Building Bazley's bound for ¹A₁, ³B₁ and ³A₁ in He₂H₃⁵⁺ (twisted bow tie, R = 1.5 bohr)

Two electrons move in the continuum around fixed nuclei: the equilateral triangles H(1)–He(1)–He(2) and H(1)–H(2)–H(3), of side R, point in opposite directions from H(1), in perpendicular planes, where R = 1.5. In atomic units Ĥ = h₁ + h₂ + 1/r₁₂, with h = −∇²/2 − 1/r_H(1) − 2/r_He(1) − 2/r_He(2) − 1/r_H(2) − 1/r_H(3). Energies omit the nuclear repulsion, 3·1/1.5 + 2·2/1.5 + 4/1.5 + 4·2/2.806 ≈ 10.184. The point group is C2v, with H(1) at (0, 0, −0.37), He(1) at (0.75, 0, 0.93) and H(2) at (0, 0.75, −1.67) and the others placed by symmetry. In each of the sectors ¹A₁ (totally symmetric), ³B₁ (transforming like x) and ³A₁, the levels are E₀ ≤ E₁ ≤ …, with each multiplet counted once. Which configurations carry the lower bound on E₀?

Bounds are rounded outwards (lower ones down, upper ones up). Gaps and percentages come from the printed numbers.

The states of h below −1.19 are counted by the eigenvalues above 1 of its Birman–Schwinger kernel. Expanding that in 1925 Sturmians, with a bound on the rest, shows that eigenvalue number 28 is at most 0.979, so there are only 27: 12×a₁ + 6×b₁ + 6×b₂ + 3×a₂. Gaussian orbitals |i⟩ approximate those, and 3×b₁ + 2×b₂ + 5×a₁ + a₂ more, marked °, allow for correlation. Bounds on their residuals prove h ≥ Σ eᵢ|i⟩⟨i| − 1.19(1 − P), where P projects on all 38. These are the main ones used below, with their radius about the centre of charge, their mean inverse distance from each kind of centre (which shows where they sit) and their e:

orbital | √⟨r²⟩ | ⟨1/r_H(1)⟩ | ⟨1/r_He(1)⟩ | ⟨1/r_H(2)⟩ | e
1a₁ | 1.21 | 0.85 | 1.32 | 0.40 | −5.160
1b₁ | 1.42 | 0.67 | 1.44 | 0.36 | −4.175
2a₁ | 1.39 | 1.24 | 0.66 | 0.77 | −3.840
3a₁ | 1.9 | 0.84 | 0.56 | 0.82 | −2.860
2b₁ | 1.9 | 0.68 | 0.56 | 0.54 | −2.454
4a₁ | 2.2 | 0.55 | 0.60 | 0.39 | −2.328
5a₁ | 2.3 | 0.52 | 0.67 | 0.36 | −2.190
6a₁ | 2.4 | 0.61 | 0.49 | 0.43 | −2.008
3b₁ | 2.8 | 0.42 | 0.54 | 0.28 | −1.880
8a₁ | 3.1 | 0.46 | 0.40 | 0.46 | −1.581
10a₁ | 3.9 | 0.34 | 0.34 | 0.28 | −1.350
7b₁° | 2.5 | 0.63 | 0.78 | 0.35 | −1.069
13a₁° | 2.3 | 0.66 | 0.85 | 0.45 | −0.845
15a₁° | 2.9 | 0.63 | 0.65 | 0.37 | −0.607
17a₁° | 2.8 | 0.66 | 0.99 | 0.35 | −0.452

Without repulsion a configuration has its bare energy, the sum of its e. A state with an electron outside P is only known to lie above −5.160 − 1.19 = −6.350, a ceiling on every bound from these orbitals. Bazley's projection restores part of the repulsion: by Cauchy–Schwarz, 1/r₁₂ is at least the operator that is (Q r₁₂ Q)⁻¹ on a set Q of configurations and 0 elsewhere, so that replacement lowers every level. A bound is set either by an eigenvalue of the matrix inside Q or by something left outside. Q starts from the lowest configuration. Each later step adds the lowest one outside if that holds the bound down, and otherwise the one that gains most at that step. The first few give a certificate: with their bare energies D on a diagonal and a rounded matrix M ≥ Q r₁₂ Q, completing squares in D + M⁻¹ − x leaves as many negative ones as there are eigenvalues below x. That is done with the exact M⁻¹ and shown rounded, without terms under 0.0005, and rounding M and x can leave it a little below the table's row for the same configurations. The conclusions use each table's last row, and not these short certificates.

¹A₁ has 17·18/2 (a₁⊗a₁) + 9·10/2 (b₁⊗b₁) + 8·9/2 (b₂⊗b₂) + 4·5/2 (a₂⊗a₂) = 244 configurations. From above, 128 correlated Gaussians give −9.3674, which leaves 0.9526 to recover from bare (1a₁)².

added to Q | its bare energy | bound set by | E₀ ≥ | recovered
(1a₁)² | −5.160 − 5.160 = −10.320 | Q's matrix | −9.525 | 83.5%
(1b₁)² | −4.175 − 4.175 = −8.350 | Q's matrix | −9.495 | 86.6%
1a₁ 4a₁ | −5.160 − 2.328 = −7.488 | Q's matrix | −9.483 | 87.9%
(2a₁)² | −3.840 − 3.840 = −7.680 | Q's matrix | −9.477 | 88.5%
1a₁ 2a₁ | −5.160 − 3.840 = −9.000 | Q's matrix | −9.472 | 89.0%
2a₁ 3a₁ | −3.840 − 2.860 = −6.700 | Q's matrix | −9.469 | 89.3%
1a₁ 17a₁° | −5.160 − 0.452 = −5.612 | Q's matrix | −9.467 | 89.5%
all 244 |  | Q's matrix | −9.416 | 94.9%

For the first three, with x = −9.484:

rows of M | rows of M⁻¹, to four decimals | diagonal of D + M⁻¹ − x
1.257  −0.321  −0.250 | 0.8567  0.1777  0.0793 | 0.0207
−0.321  1.444  0.232 | 0.1777  0.7414  −0.0585 | 1.8754
−0.250  0.232  2.180 | 0.0793  −0.0585  0.4740 | 2.4700

The quadratic form is about 2.470(v₃ + 0.032v₁ − 0.024v₂)² + 1.874(v₂ + 0.096v₁)² + 0.0009v₁². Outside Q nothing is below 1a₁ 2a₁ at −9.000, so E₀ ≥ −9.484, against the table's −9.483.

³B₁ has 17·9 (a₁⊗b₁) + 8·4 (b₂⊗a₂) = 185 configurations. From above, 128 correlated Gaussians give −8.6718, which leaves 0.6632 to recover from bare 1a₁ 1b₁.

added to Q | its bare energy | bound set by | E₀ ≥ | recovered
1a₁ 1b₁ | −5.160 − 4.175 = −9.335 | Q's matrix | −8.744 | 89.1%
1b₁ 4a₁ | −4.175 − 2.328 = −6.503 | Q's matrix | −8.731 | 91.1%
1a₁ 3b₁ | −5.160 − 1.880 = −7.040 | Q's matrix | −8.728 | 91.5%
1a₁ 7b₁° | −5.160 − 1.069 = −6.229 | Q's matrix | −8.725 | 92.0%
1b₁ 15a₁° | −4.175 − 0.607 = −4.782 | Q's matrix | −8.722 | 92.4%
1b₁ 10a₁ | −4.175 − 1.350 = −5.525 | Q's matrix | −8.719 | 92.9%
1b₁ 13a₁° | −4.175 − 0.845 = −5.020 | Q's matrix | −8.717 | 93.2%
all 185 |  | Q's matrix | −8.694 | 96.7%

For the first three, with x = −8.729:

rows of M | rows of M⁻¹, to four decimals | diagonal of D + M⁻¹ − x
1.691  −0.318  0.191 | 0.6100  0.0771  −0.0364 | 0.0040
−0.318  2.380  −0.291 | 0.0771  0.4358  0.0433 | 2.6618
0.191  −0.291  2.588 | −0.0364  0.0433  0.3940 | 2.0830

The quadratic form is about 2.662(v₂ + 0.029v₁ + 0.016v₃)² + 2.082(v₃ − 0.018v₁)² + 0.0011v₁². Outside Q nothing is below 1b₁ 2a₁ at −8.015, so E₀ ≥ −8.729, against the table's −8.728.

³A₁ has 17·16/2 (a₁⊗a₁) + 9·8/2 (b₁⊗b₁) + 8·7/2 (b₂⊗b₂) + 4·3/2 (a₂⊗a₂) = 206 configurations. From above, 128 correlated Gaussians give −8.4501, which leaves 0.5499 to recover from bare 1a₁ 2a₁.

added to Q | its bare energy | bound set by | E₀ ≥ | recovered
1a₁ 2a₁ | −5.160 − 3.840 = −9.000 | Q's matrix | −8.507 | 89.7%
2a₁ 3a₁ | −3.840 − 2.860 = −6.700 | Q's matrix | −8.496 | 91.7%
1a₁ 3a₁ | −5.160 − 2.860 = −8.020 | Q's matrix | −8.487 | 93.3%
1b₁ 2b₁ | −4.175 − 2.454 = −6.629 | Q's matrix | −8.485 | 93.7%
1a₁ 6a₁ | −5.160 − 2.008 = −7.168 | Q's matrix | −8.483 | 94.0%
1a₁ 5a₁ | −5.160 − 2.190 = −7.350 | Q's matrix | −8.482 | 94.2%
2a₁ 8a₁ | −3.840 − 1.581 = −5.421 | Q's matrix | −8.481 | 94.4%
all 206 |  | Q's matrix | −8.465 | 97.3%

For the first three, with x = −8.489:

rows of M | rows of M⁻¹, to four decimals | diagonal of D + M⁻¹ − x
2.03  −0.35  −0.42 | 0.5225  0.0699  0.0862 | 0.0115
−0.35  2.32  0.24 | 0.0699  0.4450  −0.0330 | 2.2340
−0.42  0.24  2.35 | 0.0862  −0.0330  0.4443 | 0.9133

The quadratic form is about 2.234(v₂ + 0.031v₁ − 0.015v₃)² + 0.913(v₃ + 0.096v₁)² + 0.0010v₁². Outside Q nothing is below 1a₁ 4a₁ at −7.488, so E₀ ≥ −8.489, against the table's −8.487.

Taking out of the full Q every configuration with an orbital of one symmetry lowers the bounds by:

orbitals | ¹A₁ | ³B₁ | ³A₁
a₁ | 0.904 (to bare (1a₁)²) | 0.641 (to bare 1a₁ 1b₁) | 0.535 (to bare 1a₁ 2a₁)
b₁ | 0.039 | 0.641 (to bare 1a₁ 1b₁) | 0.005
b₂ | 0.006 | 0.002 | 0.002
a₂ | 0.001 | 0.002 | under 0.001

The full bounds took 42 s. In the vector that attains each (uncertified), the slack comes from the projected repulsion and from replacing h by e. Those two parts reach from the unrounded bound up to that vector's own true energy, and so need not add up to the gap to the Gaussians' upper bound. That gap is also given relative to the ionization energy (the ion's ground energy, from a separate trial function, less this level's upper bound: −5.154 + 9.367 = 4.213 for ¹A₁, −5.154 + 8.671 = 3.517 for ³B₁, −5.154 + 8.450 = 3.296 for ³A₁).

sector | leading weights | true − projected repulsion | ⟨h₁ + h₂⟩ − bare | gap
¹A₁ | (1a₁)² 0.971, (1b₁)² 0.014, 1a₁ 2a₁ 0.0068 | 0.8854 − 0.8426 = 0.0428 | 0.0129 | 0.0486 (1.2%)
³B₁ | 1a₁ 1b₁ 0.995, 1b₁ 4a₁ 0.0015, 1a₁ 3b₁ 0.00067 | 0.6359 − 0.6277 = 0.0082 | 0.0149 | 0.0222 (0.63%)
³A₁ | 1a₁ 2a₁ 0.983, 1a₁ 3a₁ 0.012, 2a₁ 3a₁ 0.0014 | 0.5192 − 0.5143 = 0.0049 | 0.0102 | 0.0149 (0.45%)